Two-electron density-matrix bounds for CCl₂⁺ with C–Cl at 2.3 Å, (11e, 9o)

The model geometry is C2v, with these bond lengths in Å: each C–Cl 1.59. Angle: Cl1–C–Cl2 135°. From there C–Cl1 and C–Cl2 are set to 2.3 Å, the pieces moving rigidly. H is the Coulomb Hamiltonian of 11 electrons in the 9 natural orbitals of a ²A₁ CASSCF/cc-pVDZ solution, with 14 inner orbitals (6 a₁, 1 a₂, 1 b₁, 6 b₂) kept full. This finite model is defined by its integrals in double precision, and its lower bounds say nothing about the continuum.

Orbitals (C2v labels; main atomic weights):
1 (a₁): in-plane π(C–Cl); Cl 3p 91%
2 (a₂): nonbonding π; Cl 3p 100%
3 (a₁): on C; C 2s 83%, Cl 3p 15%
4 (b₁): π(C–Cl); Cl 3p 84%, C 2p 16%
5 (b₂): σ(C–Cl); Cl 3p 63%, C 2p 36%
6 (a₁): σ*(C–Cl); Cl 3p 67%, C 2p 21%
7 (b₁): π*(C–Cl); C 2p 83%, Cl 3p 16%
8 (b₂): σ*(C–Cl); C 2p 61%, Cl 3p 36%
9 (a₁): σ*(C–Cl); C 2p 70%, Cl 3p 26%

The determinant Φ with occupations |222221000⟩ and unpaired spins up lies at −956.1745 hartree. E is H's lowest doublet eigenvalue, in millihartree (mEh) from there, and −E will be called the correlation energy. How closely does each positivity condition bound E, and what does it forbid?

Energy bounds are rounded outwards (lower ones down, upper ones up). The gaps and percentages that follow come from the printed numbers, and are rounded down where marked ≥.

⟨H⟩ is linear in the one- and two-electron density matrices (the moments), so its minimum under conditions that every state obeys is a lower bound, here certified in interval arithmetic. The minimizing moments are called the optimum. With annihilators a, occupations n = a†a and their total N, ⟨B†B⟩ ≥ 0 for any linear combination B of monomials aa (D), a†a† (Q) or a†a (G). For aaa (T1) or a†aa (T2), the three-electron terms cancel in ⟨B†B + BB†⟩ ≥ 0. With S_z = S = 1/2, the sum rules are ⟨X(N↑ − 6)⟩ = ⟨X(N↓ − 5)⟩ = ⟨XS₊⟩ = 0 for X = 1 or a†a. They fix 15 ↑↑, 30 ↑↓ and 10 ↓↓ electron pairs, and 3, 12 and 6 hole pairs. The 1,279 distinct moments fill blocks of these sizes.
operators | A₁ | A₂ | B₁ | B₂
D, Q, ΔS_z = 0 | 25 | 16 | 20 | 20
D, Q, ΔS_z = ±1 | 8 | 8 | 10 | 10
G, ΔS_z = 0 | 50 | 32 | 40 | 40
G, ΔS_z = ±1 | 25 | 16 | 20 | 20
T1, ΔS_z = ±1/2 | 80 | 80 | 82 | 82
T1, ΔS_z = ±3/2 | 16 | 24 | 22 | 22
T2, ΔS_z = ±1/2 | 276 | 249 | 264 | 264
T2, ΔS_z = ±3/2 | 80 | 80 | 82 | 82

H couples Φ by V = 67 mEh to a function with occupations |212212100⟩ that lies Δ = 296 above it, so those two alone reach about Δ/2 − √(V² + Δ²/4) = −14. Full CI (1,536 ²A₁ functions) gives a state Ψ with the leading weights |222221000⟩ 0.743, |212212100⟩ 0.038, |222111110⟩ 0.022, |222211010⟩ 0.021, |222201020⟩ 0.014, |222210011⟩ 0.012 and occupations 1.974, 1.933, 1.921, 1.908, 1.798, 1.038, 0.178, 0.130, 0.121. Another doublet lies only about 4.6 mEh higher, so an optimum may resemble a mixture of states more than Ψ. Ψ proves E ≤ −180.76 and is numerically exact, so a lower bound's gap to that is its own slack. Among cheaper upper bounds, CISD (109 functions) gives −152, CISDT (457 functions) gives −171.9 and CISDTQ (1,014 functions) gives −179.37, with excitations counted by orbital occupations.

In the ladder, Pauli caps each spin orbital at one electron. An eigenvalue is the least value of a condition's mean square over B with coefficients of norm 1, and the last column has those below −10⁻⁵ of the next two conditions, at each optimum.
conditions | E ≥ | gap | gap over −E | seconds | eigenvalues
D | −7017 | 6836.24 | 3782% | 0.8 | Q −4.5, G −25
D+Pauli | −6199 | 6018.24 | 3329% | 0.8 | Q −1.0, G −8.4
DQ | −1399 | 1218.24 | 674% | 0.8 | G −2.0, T1 −0.48
DG | −272.9 | 92.14 | 51% | 1 | Q −0.18, T1 −0.14
DQG | −229.2 | 48.44 | 27% | 1.1 | T1 −0.040, T2 −0.054
DQG+T1 | −216.8 | 36.04 | 20% | 2.1 | T2 −0.030
DQG+T2 | −191.62 | 10.86 | 6.0% | 15 | T1 −0.0025
DQG+T1+T2 | −191.61 | 10.85 | 6.0% | 16 | –

D alone lets orbital 5 [σ(C–Cl)] hold 5.03 electrons, and Pauli closes 12% of the D gap.

The D+Pauli optimum violates Q, for example on orbital 2 [nonbonding π]. For B = a†₂↑a†₂↓, B†B = (1−n₂↑)(1−n₂↓) = 1 − n₂↑ − n₂↓ + n₂↑n₂↓ has the mean 0.002 in Ψ, but −0.930 in that optimum. In all, Q closes 80% of the D+Pauli gap. Imposing this inequality alone gains next to nothing.

The DQ optimum violates G, for example on orbitals 1 [in-plane π(C–Cl)] and 7 [π*(C–Cl)]. For B = a†₁↓a₇↑, B†B = (1−n₁↓)n₇↑ = n₇↑ − n₁↓n₇↑ has the mean 0.004 in Ψ, but −0.517 in that optimum. In all, G closes 96% of the DQ gap. Imposing this inequality alone gives E ≥ −1397, or 0.2% of the gain from G. All of G on these 2 orbitals gives E ≥ −1396, or 0.3% of that gain.

The DG optimum violates Q, for example on orbitals 2 [nonbonding π] and 4 [π(C–Cl)]. Take B₁ = a†₄↑a†₄↓ and B₂ = a†₂↑a†₂↓.
rounded mean of | Ψ | DG
B₁†B₁ = (1−n₄↑)(1−n₄↓) = 1 − n₄↑ − n₄↓ + n₄↑n₄↓ | 0.015 | 0.088
B₂†B₂ = (1−n₂↑)(1−n₂↓) = 1 − n₂↑ − n₂↓ + n₂↑n₂↓ | 0.002 | 0.029
B₁†B₂ = a₄↓a₄↑a†₂↑a†₂↓ = a†₂↑a†₂↓a₄↓a₄↑ | 0.004 | −0.150
In the last column the cross term's size exceeds the Cauchy–Schwarz limit √(0.088×0.029) = 0.051. For B = B₁ + B₂, ⟨B†B⟩ = 0.088 + 0.029 − 2×0.150 = −0.183, against 0.025 in Ψ. In all, Q closes 47% of the DG gap. Imposing this 2×2 block alone gives E ≥ −271.9, or 2.3% of the gain from Q. All of Q on these 2 orbitals gives E ≥ −270.0, or 6.6% of that gain.

The DQG optimum violates T1, for example on orbitals 2 [nonbonding π], 4 [π(C–Cl)] and 7 [π*(C–Cl)]. For B = a₇↓a₄↓a₂↓ (braces are anticommutators), {B†, B} = n₂↓n₄↓n₇↓ + (1−n₂↓)(1−n₄↓)(1−n₇↓) = 1 − n₂↓ − n₄↓ − n₇↓ + n₂↓n₄↓ + n₂↓n₇↓ + n₄↓n₇↓ has the mean 0.012 in Ψ, but −0.034 in that optimum. In all, T1 closes 26% of the DQG gap. Imposing this inequality alone gives E ≥ −228.9, or 2.4% of the gain from T1. All of T1 on these 3 orbitals gives E ≥ −228.9, or 2.4% of that gain.

The DQG optimum violates T2, for example on orbitals 2 [nonbonding π], 4 [π(C–Cl)], 5 [σ(C–Cl)], 7 [π*(C–Cl)] and 8 [σ*(C–Cl)]. Take B₁ = a†₅↓a₄↓a₂↓ and B₂ = a†₈↓a₇↓a₂↓.
rounded mean of | Ψ | DQG
{B₁†, B₁} = n₂↓n₄↓(1−n₅↓) + (1−n₂↓)(1−n₄↓)n₅↓ = n₅↓ + n₂↓n₄↓ − n₂↓n₅↓ − n₄↓n₅↓ | 0.111 | 0.060
{B₂†, B₂} = n₂↓n₇↓(1−n₈↓) + (1−n₂↓)(1−n₇↓)n₈↓ | 0.044 | 0.024
{B₁†, B₂} = [n₂↓ + (1−n₂↓)]a†₄↓a†₈↓a₇↓a₅↓ = a†₄↓a†₈↓a₇↓a₅↓ | −0.033 | −0.054
In the last column the cross term's size exceeds the Cauchy–Schwarz limit √(0.060×0.024) = 0.038. For B = B₁ + B₂, ⟨B†B + BB†⟩ = 0.060 + 0.024 − 2×0.054 = −0.024, against 0.089 in Ψ. In all, T2 closes 78% of the DQG gap. Imposing this 2×2 block alone gains next to nothing. All of T2 on these 5 orbitals gives E ≥ −228.6, or 1.6% of the gain from T2.

The DQG+T1 optimum violates T2, for example on orbitals 3 [on C], 4 [π(C–Cl)], 6 [σ*(C–Cl)] and 7 [π*(C–Cl)]. Take B₁ = a†₇↑a₄↓a₃↓ and B₂ = a†₃↑a₆↓a₃↓.
rounded mean of | Ψ | DQG+T1
{B₁†, B₁} = n₃↓n₄↓(1−n₇↑) + (1−n₃↓)(1−n₄↓)n₇↑ = n₇↑ + n₃↓n₄↓ − n₃↓n₇↑ − n₄↓n₇↑ | 0.852 | 0.765
{B₂†, B₂} = (1−n₃↑)n₃↓n₆↓ + n₃↑(1−n₃↓)(1−n₆↓) | 0.011 | −0.001
{B₁†, B₂} = [n₃↓ + (1−n₃↓)]a†₃↑a†₄↓a₇↑a₆↓ = a†₃↑a†₄↓a₇↑a₆↓ | −0.030 | −0.062
The last column's −0.001 for B₂ is already impossible, and the cross term makes it worse. For B = B₁ + 8B₂, ⟨B†B + BB†⟩ = 0.765 − 64×0.001 − 16×0.062 = −0.291, against 1.076 in Ψ. In all, T2 closes 70% of the DQG+T1 gap. Imposing this 2×2 block alone gains next to nothing. All of T2 on these 4 orbitals gives E ≥ −215.5, or 5.2% of the gain from T2.

The optima's moments, here and above, are uncertified. In this selection, n with no arrow counts both spins, and S is an orbital's spin.
rounded mean of | Ψ | DQG+T1+T2 | DQG+T1 | DQG | DQ
n₁ | 1.974 | 1.970 | 1.965 | 1.966 | 1.335
n₂ | 1.933 | 1.693 | 1.577 | 1.544 | 1.474
n₃ | 1.921 | 1.911 | 1.891 | 1.865 | 1.503
n₄ | 1.908 | 1.814 | 1.772 | 1.771 | 1.142
n₅ | 1.798 | 1.801 | 1.811 | 1.820 | 1.455
n₆ | 1.038 | 1.212 | 1.307 | 1.333 | 1.218
n₇ | 0.178 | 0.252 | 0.276 | 0.292 | 1.002
n₈ | 0.130 | 0.167 | 0.175 | 0.177 | 0.885
n₉ | 0.121 | 0.180 | 0.225 | 0.232 | 0.986
a†₈↑a†₈↓a₅↓a₅↑ | −0.109 | −0.110 | −0.125 | −0.143 | −0.445
a†₇↑a†₇↓a₄↓a₄↑ | −0.091 | −0.108 | −0.130 | −0.129 | −0.152
a†₇↑a†₇↓a₃↓a₃↑ | −0.082 | −0.076 | −0.107 | −0.118 | 0.097
S₂·S₇ | −0.042 | −0.058 | −0.067 | −0.062 | 0.091
S₄·S₇ | −0.035 | −0.038 | −0.038 | −0.032 | −0.056

So −191.61 ≤ E ≤ −180.76. CISD provably holds at least 152/229.2 ≥ 66.3% of the correlation energy by DQG, and 152/191.61 ≥ 79.3% by DQG+T1+T2.